Pairing of 52 active electrons in shells of a spherical metal cluster: quasi-spin bounds

Above four frozen levels, the model keeps six levels (1f, 2p, 1g, 2d, 1h, 3s) at ε = 0, 1.1, 1.8, 3.4, 3.9, 4 (in model units), with room for Ω = 7, 3, 9, 5, 11, 1 time-reversed pairs. All 52 electrons are paired (seniority 0). With p_j pairs in level j, and S₊ = Σ S_j₊ creating a pair in any state,
H = 2.2 p₂ + 3.6 p₃ + 6.8 p₄ + 7.8 p₅ + 8 p₆ − G S₊S₋, G = 0.6.
Bound the lowest energy E in this sector.

Bounds are rounded outwards (lower ones down, upper ones up), and the terms that go into them to the safe side. Gaps come from the printed numbers, unless stated otherwise.

The levels are quasi-spins 7/2, 3/2, 9/2, 5/2, 11/2, 1/2, with S_j₊S_j₋ = p_j(Ω_j − p_j + 1). The Fermi sea p = (7, 3, 9, 5, 2, 0) gives E ≤ 88.6 − 0.6·(7·1 + 3·1 + 9·1 + 5·1 + 2·10) = 62.2. The total quasi-spin is ≤ 18, so its Casimir gives S₊S₋ ≤ 26·11 = 286 and E ≥ 88.6 − 0.6·286 = −83. The state φ that attains 286 fills each level to 13/18, and has energy (13/18)·166.8 − 171.6 ≤ −51.1.

Pair vibrations (RPA). Close the lowest three levels, with 19 pairs and energy 39. Let b = S_j₋/√Ω_j above and S_j₊/√Ω_j below. Then b†b is at most the number of excitations and [b, b†] ≤ 1, so Bogoliubov's sum of squares for true bosons, if stable, still bounds H from below. Give the bosons the coupling 0.054, and bound the other 0.546 of G by the Casimir. The modes solve
7/z + 3/(z − 2.2) + 9/(z − 3.6) + 5/(6.8 − z) + 11/(7.8 − z) + 1/(8 − z) = 1/0.054.
At z = 5.99 the left side is at most 1.17 + 0.80 + 3.77 + 6.18 + 6.08 + 0.50 < 1/0.054, so this chemical potential is stable, and the roots below that are ≤ 0.35, 2.36 and 4.52. Their shifts from the closed levels give the zero-point energy, and the seven extra pairs count at the chemical potential, so E ≥ 39 + 7·5.99 − (0.35 − 0) − (2.36 − 2.2) − (4.52 − 3.6) − 0.546·286 ≥ −76.7.

Schur complement. The state φ draws 26 of 36 places without replacement, so its energy variance is (26·10/35)·[1095.6/36 − (166.8/36)²] ≤ 66.61. Orthogonal to φ the quasi-spin is ≤ 17, so S₊S₋ ≤ 25·10 and H ≥ 88.6 − 0.6·250 = −61.4. With φ's energy rounded down, the lower root of (−51.14 − E)(−61.4 − E) = 66.61 gives E ≥ −66.0.

Two-level pieces. Write H as a sum of five pieces, each with one step of the spectrum and a share of G, so that E is at least the sum of their minima. With q pairs above level k, a piece is tridiagonal in q, for two quasi-spins that Perron–Frobenius makes maximal.
k | piece | quasi-spins | q | lowest ≥
1 | 2.2 q − 0.132 S₊S₋ | 7/2, 29/2 | 19 to 26 | 7.30
2 | 1.4 q − 0.102 S₊S₋ | 5, 13 | 16 to 26 | −3.62
3 | 3.2 q − 0.276 S₊S₋ | 19/2, 17/2 | 7 to 17 | −41.57
4 | 1 q − 0.084 S₊S₋ | 12, 6 | 2 to 12 | −15.93
5 | 0.2 q − 0.006 S₊S₋ | 35/2, 1/2 | 0 to 1 | −1.62
Piece 1 has diagonal (13.288, 16.016, 19.272, 23.056, 27.368, 32.208, 37.576, 43.472) and off-diagonal −0.132·(√1400, √2268, √2640, √2576, √2160, √1500, √728). Shifted by −7.30, its pivots are 5.99, 4.64, 3.46, 2.46, 1.82, 4.18, 24.0, 36 > 0.
Piece 5 has diagonal (−1.56, −1.456) and off-diagonal −0.006·(√260). Shifted by 1.62, its pivots are 0.0600, 0.0080 > 0.
Summing all five, E ≥ −55.44.

Barta. No off-diagonal element of H is positive, so E is at least the least local energy Hψ/ψ of any ψ > 0. With the amplitude Π x_j^p_j on each placement of the 26 pairs, Hψ/ψ = Σ 2ε_j p_j − G[26 + (Σ p_j/x_j)(Σ (Ω_j − p_j) x_j)]. For x = 1, 0.914, 0.864, 0.744, 0.706, 0.699, the five lowest of the 1,255 fillings p and the highest are
(7, 2, 0, 5, 11, 1): 132.2 − 0.6·(26 + 32.92·8.69) ≥ −55.05
(7, 3, 9, 0, 7, 0): 93.6 − 0.6·(26 + 30.614·7.243) ≥ −55.05
(6, 3, 0, 5, 11, 1): 134.4 − 0.6·(26 + 33.0141·8.776) ≥ −55.04
(0, 3, 6, 5, 11, 1): 156 − 0.6·(26 + 33.9586·9.592) ≥ −55.04
(7, 3, 9, 0, 6, 1): 93.8 − 0.6·(26 + 30.629·7.25) ≥ −55.04
(2, 3, 9, 5, 7, 0): 127.6 − 0.6·(26 + 32.335·8.523) ≥ −53.36
So E ≥ −55.05.

The projected BCS state (S₁₊ + 0.91 S₂₊ + 0.86 S₃₊ + 0.74 S₄₊ + 0.7 S₅₊ + 0.69 S₆₊)²⁶|0⟩/26! has a squared norm of about 7218, the t²⁶ coefficient of (1 + t)⁷ (1 + 0.8281 t)³ (1 + 0.7396 t)⁹ (1 + 0.5476 t)⁵ (1 + 0.49 t)¹¹ (1 + 0.4761 t). It has ⟨p⟩ ≈ 5.61, 2.31, 6.73, 3.43, 7.26, 0.654 and, from unrounded values, Σ 2ε_j⟨p_j⟩ ≤ 114.5143 and ⟨S₊S₋⟩ ≥ 281.0875, so E ≤ 114.5143 − 0.6·281.0875 ≤ −54.138. Barta's least and greatest local energies Hψ/ψ for a converged ψ > 0 (1,255 components, 50 ms) give −54.141 ≤ E ≤ −54.140, with ⟨p⟩ ≈ 5.62, 2.31, 6.72, 3.42, 7.28, 0.657. That upper bound is a gain of 116.34 on the sea, of which this projected state misses 0.0017%.

The column G = 0.6 gives the gap from each lower bound above to −54.140, as a share of that gain. The other two use their own gains, and retuned, unrounded bounds.
method | G = 0.15 | G = 0.6 | G = 2.4 | time
Casimir | 140% | 25% | 5.7% | <1 ms
bosons | 97% | 19% | 4.5% | 0.2 s
Schur | 119% | 10% | 0.078% | <1 ms
two-level pieces | 18% | 1.1% | 0.062% | 0.1 s
Barta | 13% | 0.78% | 0.044% | 60 ms